Gap of a frustration-free condensate with 3 modes

N bosons with annihilators a, b, c have the Hamiltonian H/N, where H = B₁†B₁ + B₂†B₂ + B₃†B₃ and
B₁ = 4ab − c²
B₂ = ac − 2b²
B₃ = 2bc − c²
Bound the least nonzero level Δ as N → ∞.

All bounds are rounded outwards (lower ones down, upper ones up). The percentage width comes from the printed bounds.

H is a sum of positive terms hᵢⱼ, one for each pair of particles. On monomials in the creation operators it acts by differentiation, and is an integer matrix. Two particles: H = [[16,0,−8], [0,4,−4], [−4,−2,4]] on ab,bc,c²; H = [[1,−4], [−2,8]] on ac,b²; and H = 0 on any other pair. So a pair term has norm at most 18.325.

Upper bounds. A condensate φ on which every B vanishes has zero energy. Move one boson to an eigenvector of the weighted sum of ∇B∇Bᵀ/|φ|². That state is an eigenstate of H/N up to an error of order 1/√N, so each nonzero eigenvalue x is at least Δ. For example, by amplitudes a:b:c,
1:0:0 has [[0,0,0], [0,16,0], [0,0,1]], x(x − 1)(x − 16) = 0, so Δ ≤ 1.
1:1:2 has [[20,8,−14], [8,48,−28], [−14,−28,21]]/6, x(6x² − 89x + 224) = 0, so Δ ≤ (89 − √2545)/12 ≤ 3.213.

Lower bounds. H² sums products of pair terms that coincide (≥ 0), share one particle (T) or are disjoint (R ≥ 0). If T + tR ≥ κH for n particles and some fixed t, averaging over the n-subsets of N particles gives T + tR(n − 3)/(N − 3) ≥ κH(N − 2)/(n − 2). For large N the left side is at most H², so Δ ≥ κ/(n − 2). For n = 3, κ is the least generalized eigenvalue away from the zero mode. On the class of connected states on which H acts:
a²b,a²c,ab²,abc,ac²,b³,b²c,bc²,c³: H = [[32,0,0,0,−8,0,0,0,0], [0,2,−4,0,0,0,0,0,0], [0,−4,40,0,0,0,0,−8,0], [0,0,0,21,−4,−12,0,0,−24], [−8,0,0,−2,6,0,−4,0,0], [0,0,0,−2,0,24,0,0,0], [0,0,0,0,−4,0,16,−4,0], [0,0,−8,0,0,0,−4,12,−12], [0,0,0,−4,0,0,0,−4,12]], T = [[512,0,0,0,−144,0,32,0,0], [0,2,−132,0,0,0,0,32,0], [0,−132,1032,0,0,0,0,−256,96], [0,0,0,248,−76,−432,16,64,−312], [−144,0,0,−38,50,24,−52,16,48], [0,0,0,−72,8,384,0,0,48], [32,0,0,8,−52,0,168,−80,48], [0,32,−256,32,16,0,−80,168,−192], [0,0,32,−52,16,48,16,−64,120]], κ = −9.427
That proves nothing.

Lower bounds on Δ as n grows. Knabe's version uses only the n-particle gap ε and the pair term's norm, and the other columns are κ/(n − 2):
n | largest matrix | gap ε of H ≥ | Knabe (ε − 18.325)/(n − 2) | t = 0 | t = 1 | t = 100 | seconds
3 | 9 | 1.603 | none | fails (≈ −9.4) | fails (≈ −9.4) | fails (≈ −9.4) | 0.01
4 | 14 | 2.663 | none | fails (≈ −5.2) | fails (≈ −3.8) | fails (≈ −0.97) | 0.01
5 | 20 | 3.671 | none | fails (≈ −3.4) | fails (≈ −2.0) | 0.683 | 0.01
7 | 35 | 5.691 | none | fails (≈ −1.9) | fails (≈ −0.76) | 0.948 | 0.02
10 | 65 | 8.711 | none | fails (≈ −0.90) | fails (≈ −0.074) | 0.975 | 0.03
15 | 135 | 13.72 | none | fails (≈ −0.22) | 0.349 | 0.986 | 0.08
25 | 350 | 23.73 | 0.235 | 0.290 | 0.635 | 0.9926 | 0.9

So 0.9926 ≤ Δ ≤ 1, a width of 0.74% of the upper bound. A worst state (uncertified) at n = 25, t = 100 has mean composition 96:≈0:4%, against 100:0:0% for the best condensate above.